Spin-polarized electrons in the n = 0 Landau level at ν = 1/2 with finite-thickness Coulomb repulsion: bounds in the thermodynamic limit

Spin-polarized electrons are restricted to the n = 0 Landau level of the infinite plane, at filling ν = 1/2. In units of the magnetic length ℓ and e²/ℓ, the potential's Fourier transform is 2πf(q)/q with f = (8 + 18 q + 12 q²)/[8(1 + 2 q)³], the level's form factor is F(q) exp(−q²/4) with F = 1, and a uniform background cancels the q = 0 term. Bound e, the least energy per particle of a translation-invariant state.

Bounds are rounded outwards (lower ones down, upper ones up). Gaps come from the printed numbers.

A full level has the exchange energy −X, with X = ½∫ f F² exp(−q²/2) dq ≈ 0.20086 (rounded up), and uniform Hartree–Fock has e₀ = −νX ≈ −0.1004. Fourier components b_G of the local filling add Σ b_G² U(G)/(2ν), where U is the direct minus the exchange potential. These periodic states (the crystals are triangular), averaged over translations, bound e from above. Each shows its first shells with |b_G| > 0.002, with U at the unrounded G, and r collects the other shells and the rounding.
Stripes of wave number 1.45, G ≈ 1.45, 4.35, 7.25: e₀ + 1·[2·0.318²·(−0.301) + 2·0.106²·(−0.180) + 2·0.064²·(−0.121) + r] ≤ −0.166, with r ≈ −0.0006.
Electron crystal, G ≈ 1.90, 3.30, 5.04: e₀ + 1·[6·0.199²·(−0.290) + 6·0.043²·(−0.218) + 12·0.005²·(−0.162) + r] ≤ −0.1719, with r ≈ −0.0002.
Two-electron bubbles, G ≈ 1.35, 2.33, 2.69: e₀ + 1·[6·0.173²·(−0.299) + 6·0.045²·(−0.267) + 6·0.068²·(−0.247) + r] ≤ −0.1704, with r ≈ −0.0063.
Three-electron bubbles, G ≈ 1.10, 1.90, 2.20: e₀ + 1·[6·0.169²·(−0.277) + 6·0.053²·(−0.290) + 6·0.066²·(−0.274) + r] ≤ −0.166, with r ≈ −0.007.

The pair projector on relative angular momentum m has the Fourier transform 4π L_m(q²) exp(−q²/2), with Laguerre's L_m. A positive-definite interaction costs at least its Hartree energy less its self-energy, which for that projector is ν − (−1)^m per particle. Pairs with even m don't occur, so their energies can be changed freely, and the others can be lowered. So add any pair energies w_m with w_m ≤ 0 for odd m and P(q) = f F² + 2q Σ w_m L_m(q²) ≥ 0 for q ≥ 0. Then e ≥ −X − (1/2) Σ_even w_m + (3/2) Σ_odd w_m.
With w₀, …, w₂ = −0.025, 0, 0.003, Σ w_m L_m(x) = −0.022 − 0.006 x + 0.003 x²/2!, at x = q². An exact root count shows P ≥ 0, with a local minimum of 0.0039 at q ≈ 1.98. So e ≥ −0.20086 + (−1/2)·(−0.022) + (3/2)·0 ≥ −0.1899.

The table gives the best such bound, with w_m to six places, as more m are used, so its rows are separate certificates that can beat the more coarsely rounded working above. It also describes the dual optimum (uncertified): the rings where P = 0, which carry all its structure factor, and its pairs per particle in each channel, which would be 1 without correlations.
m ≤ | e ≥ | gap | first rings, q | pairs, m = 1, 3, … | time
0 | −0.2009 | 41% | – | – | 0.1 s
2 | −0.1894 | 24% | 2.00 | 3×10⁻⁸ | 0.2 s
4 | −0.1894 | 24% | 2.00 | 2×10⁻⁶, 2.67 | 0.2 s
6 | −0.1894 | 24% | 2.00 | 2×10⁻⁶, 2.67, 1.07 | 0.2 s
8 | −0.1886 | 23% | 1.89, 2.44, 4.93 | 0.08, 2.32, 0.83, 0 | 0.2 s
12 | −0.1886 | 23% | 1.88, 2.42, 4.82 | 0.08, 2.31, 0.81, 0 | 0.3 s
20 | −0.1886 | 23% | 1.87, 2.42, 4.81 | 0.08, 2.31, 0.81, 0 | 0.2 s
32 | −0.1885 | 23% | 1.86, 2.37, 4.79 | 0.09, 2.32, 0.76, 0.02 | 1 s
So −0.1885 ≤ e ≤ −0.1719, with the lower bound from the row m ≤ 32, whose own certificate isn't printed. Gaps are shares of e₀ − (−0.1719) = 0.0715, and include the trial state's error.

Other fillings, with m ≤ 20:
ν | e ≥ | e ≤ | best state tried
1/6 | −0.1547 | −0.1489 | electron crystal
1/4 | −0.1687 | −0.1594 | electron crystal
1/3 | −0.1778 | −0.1652 | electron crystal
2/5 | −0.1829 | −0.1682 | electron crystal